Bounds on ground-state correlations in the t–J model on the face-centred cubic lattice at n = 3/4

Spin-½ electrons move on an infinite three-dimensional lattice, and the operators c are projected so that no site is doubly occupied. The bond vectors, in the lattice basis, are (1,0,0), (0,1,0), (0,0,1), (1,0,−1), (1,−1,0), (0,1,−1). Each site has twelve bonds.

  H = Σ_bonds [−t T_ij + J(S_i·S_j − (1/4) n_i n_j)],

with T_ij = Σ_σ (c†_iσ c_jσ + h.c.), n_i = n_i↑ + n_i↓ and S_i the spin at i. Here t = −1 and J = 0.2. There are n = 3/4 electrons per site, and e is the ground-state energy per site. What can be proved about ⟨n(000) n(001)⟩ and ⟨T(000,001)⟩ and about other local means, in any ground state averaged over the translations and point symmetries of H? Sites are named by position, so 100 is the site at (1,0,0).

Bounds and proved ranges are rounded outwards (lower ends down, upper ends up), and a tiny safety margin can shift even round values. Percentages and ratios come from the printed numbers.

Averaging also over spin rotations changes none of the means bounded here. The state's expectation values (moments) have the given density, and obey four more kinds of constraint. Minimizing and maximizing a mean over all symmetric moments that do so is a semidefinite program, whose dual certifies the range.

Positivity: ⟨O†O⟩ ≥ 0 for every O on one bond, and for all linear combinations of the following. Operators are taken from windows: those of radius 0 and 1, counted in bonds, around the sites 002 003 011 012 101 102 110 111 hold 8 and 44 sites. The largest supplies c_i. That of radius 0 supplies S_i; n_i; c†_i c_j; c_i c_j; ñ_i c_j; S_i c_j; S_i S_j; S_i c_l; ñ_i c_l. Here a pair i, j is a bond; l is two bonds from i; ñ_i = n_i − 2/3. Adjoints and all spin components are included. Positivity is also imposed for all O on the sites 010 011 100 101 110. These involve 450 moments and give e ≥ −1.804.

Energy: a ground state lies below every trial state. Uncorrelated sites, filled at random, have energy −0.16875. A Fermi sea with one fixed spin direction on each site (a net spin of 0.38 per site) gives e ≤ −1.260. Separate rods holding 13/24 of the bonds, in matrix-product states of bond dimension 50, give e ≤ −1.065. So the moments' energy is held below −1.260.

Stationarity: ⟨[H, O]⟩ = 0 for every number-conserving O. A search among O of low degree gave no independent equations with no new moments.

Stability: the state is a ground state of H − μN for some chemical potential μ, so ⟨O†[H − μN, O]⟩ ≥ 0. This is imposed for linear combinations of one-site operators from the window of radius 0. Since μ is unknown, they have to conserve N. For Hermitian O it is the sum rule ⟨[O, [H, O]]⟩ ≥ 0:
  O = n(000) gives −12⟨T(000,001)⟩ ≥ 0;
  O = Sᶻ(000) gives −3⟨T(000,001)⟩ − 1.6⟨S(000)·S(001)⟩ ≥ 0.

The table has the proved ranges as constraints are added, and then as some are weakened again.
constraints | ⟨n(000) n(001)⟩ | ⟨T(000,001)⟩ | seconds
single bonds and energy | 0.499 to 0.717 | −0.501 to −0.066 | <0.1
positivity and energy | 0.506 to 0.649 | −0.274 to −0.150 | 11
+ stationarity | 0.506 to 0.649 | −0.274 to −0.150 | 11
+ stability | 0.506 to 0.649 | −0.274 to −0.150 | 12
no energy ceiling | 0.499 to 0.751 | −0.274 to 0.001 | 8
no energy ceiling and no stability | 0.499 to 0.751 | −0.274 to 0.248 | 9
For ⟨n(000) n(001)⟩, stationarity leaves the range as it is. With no ceiling it is 1.8 times as wide. For ⟨T(000,001)⟩, stationarity leaves the range as it is. With no ceiling it is 2.2 times as wide, and there stability cuts 47% of the range.

With all constraints, the proved ranges are these, beside uncertified values.
mean | bonds apart | proved range | best trial state
⟨T(000,001)⟩ | 1 | −0.274 to −0.150 | −0.210
⟨T(002,010)⟩ | 2 | −0.132 to 0.231 | 0.015
⟨T(001,110)⟩ | 2 | −0.321 to 0.358 | −0.044
⟨S(000)·S(001)⟩ | 1 | −0.150 to 0.154 | 0.138
⟨S(001)·S(110)⟩ | 2 | −0.507 to 0.172 | 0.141
⟨S(002)·S(010)⟩ | 2 | −0.256 to 0.161 | 0.141
⟨n(000) n(001)⟩ | 1 | 0.506 to 0.649 | 0.551
⟨n(001) n(110)⟩ | 2 | 0.499 to 0.705 | 0.562
⟨n(002) n(010)⟩ | 2 | 0.499 to 0.672 | 0.562

The sign of the spin correlation is left open for ⟨S(000)·S(001)⟩, ⟨S(001)·S(110)⟩ and ⟨S(002)·S(010)⟩. The energy itself is known to 50% of the 1.091 gained over the uncorrelated sites: −1.804 ≤ e ≤ −1.260.